Young-diagram inequalities for the SU(4) ladder with decorated rungs

For each n ∈ ℤ, the sites aₙ, bₙ and cₙ have four states (colours), P swaps two sites, and

H = Σₙ [4 [P(aₙ, aₙ₊₁) + P(cₙ, cₙ₊₁)] + 3 [P(aₙ, bₙ) + P(bₙ, cₙ)]].

Bound the ground-state energy per cell, e, in exact rationals.

Bounds are rounded outwards (lower ones down, upper ones up), but values after ≈ are rounded to the nearest. The gap and percentages come from the printed bounds.

Averaged over n, let x = ⟨P(aₙ, aₙ₊₁) + P(cₙ, cₙ₊₁)⟩/2 and y = ⟨P(aₙ, bₙ) + P(bₙ, cₙ)⟩/2, so that e = 8x + 6y. A block here is two groups of sites, with one coupling inside each and one between them. The sum P(A) of all swaps in a group equals Σ(column − row) over the boxes of its Young diagram, which has at most four rows and is written by row lengths. The swaps across are P(A; B) = P(A ∪ B) − P(A) − P(B), and α⊗β → γ gives the diagrams of A, B and A ∪ B. A block's lowest level, averaged over its images under the lattice's symmetries, is a linear inequality on the means, and a linear program combines these.

Single bonds give x ≥ −1 and y ≥ −1, so e ≥ −8 − 6 = −14. Such blocks of three, four, five or six gain nothing in x and y alone.

Bring in the uncoupled p = ⟨P(aₙ, bₙ₊₁) + P(bₙ, aₙ₊₁) + P(bₙ, cₙ₊₁) + P(cₙ, bₙ₊₁)⟩/4, which must cancel in the end:
- 2P(b₁, a₂; a₁) − P(b₁, a₂) is least for [11]⊗[1] → [111], at 2(−3 + 1) − (−1) = −3, tied with [2]⊗[1] → [21], so 2x + 2y − p ≥ −3.
- P(a₁, c₁, a₂, c₂; b₁, b₂) is least for [211]⊗[2] → [2211], at −5 + 2 − 1 = −4, tied with [22]⊗[11] → [2211], [22]⊗[2] → [222] and [31]⊗[11] → [3111], so y + p ≥ −1.
Then e = 4x + 2(2x + 2y − p) + 2(y + p) ≥ −4 − 6 − 2 = −12. An optimal point is x = −1, y = −2/3, p = −1/3.

Bring in the uncoupled q = ⟨P(aₙ, aₙ₊₂) + P(cₙ, cₙ₊₂)⟩/2, which must cancel in the end:
- 3P(a₁, b₂, a₃; a₂) − P(a₁, b₂, a₃) is least for [111]⊗[1] → [1111], at 3(−6 + 3) − (−3) = −6, tied with [21]⊗[1] → [211] and [3]⊗[1] → [31], so 6x + 3y − 2p − q ≥ −6.
- P(a₁, a₃) is ±1, so q ≥ −1.
Then e = (4/5)x + (6/5)(6x + 3y − 2p − q) + (12/5)(y + p) + (6/5)q ≥ −4/5 − 36/5 − 12/5 − 6/5 = −58/5 = −11.6. An optimal point is x = −1, y = −3/5, p = −2/5, q = −1.

All two-group blocks of up to six among seven consecutive sites (ordered a₁, b₁, c₁, a₂, …), with 10 unknowns, give e ≥ −2558/221 ≈ −11.5747 from 7 inequalities, a separate certificate that is not printed. The uncoupled p and q were picked with hindsight, by trying subsets of the means in this program's certificate.

From above, take products of antisymmetrized blocks. A swap is −1 inside one, and between blocks its mean is the chance of equal colours. Periods of 1, 2, 3 and 4 cells were searched.
- Single sites, repeated every two cells: give colour 1 to a₁, c₁, b₂ and colour 2 to b₁, a₂, c₂. Then x = 0 and y = 0, so e ≤ 0.
- Pairs, repeated every three cells: antisymmetrize a₁b₁ in colours {1, 2}, c₁c₂ in colours {3, 4}, a₂a₃ in colours {3, 4} and b₃c₃ in colours {1, 2}; give colour 1 to b₂. Then x = (4×0 − 2×1)/6 = −1/3 and y = (−2×1 + 4×0)/6 = −1/3, so e ≤ −14/3 ≈ −4.6667.
- Up to four sites, repeated every four cells: antisymmetrize a₁a₂a₃b₃ in a singlet, b₁c₁b₂c₂ in a singlet and c₃a₄b₄c₄ in a singlet. Then x = (−4×1 + 4×1/4)/8 = −3/8 and y = (3×1/4 − 5×1)/8 = −17/32, so e ≤ −99/16 = −6.1875.

Numerically, weighted clusters of 8 sites certify e ≥ −11.289 (0.6 s for the best cluster tried), and a matrix-product state of bond dimension 32 certifies e ≤ −8.335 (8 s). The gap between the rational bounds −2558/221 (from all two-group blocks) and −99/16 is 5.39, about 46% of the best upper bound's depth below the infinite-temperature energy of 3.5.

The matrix-product state has x = −0.548, y = −0.658, p = −0.005 and q = 0.103 (uncertified).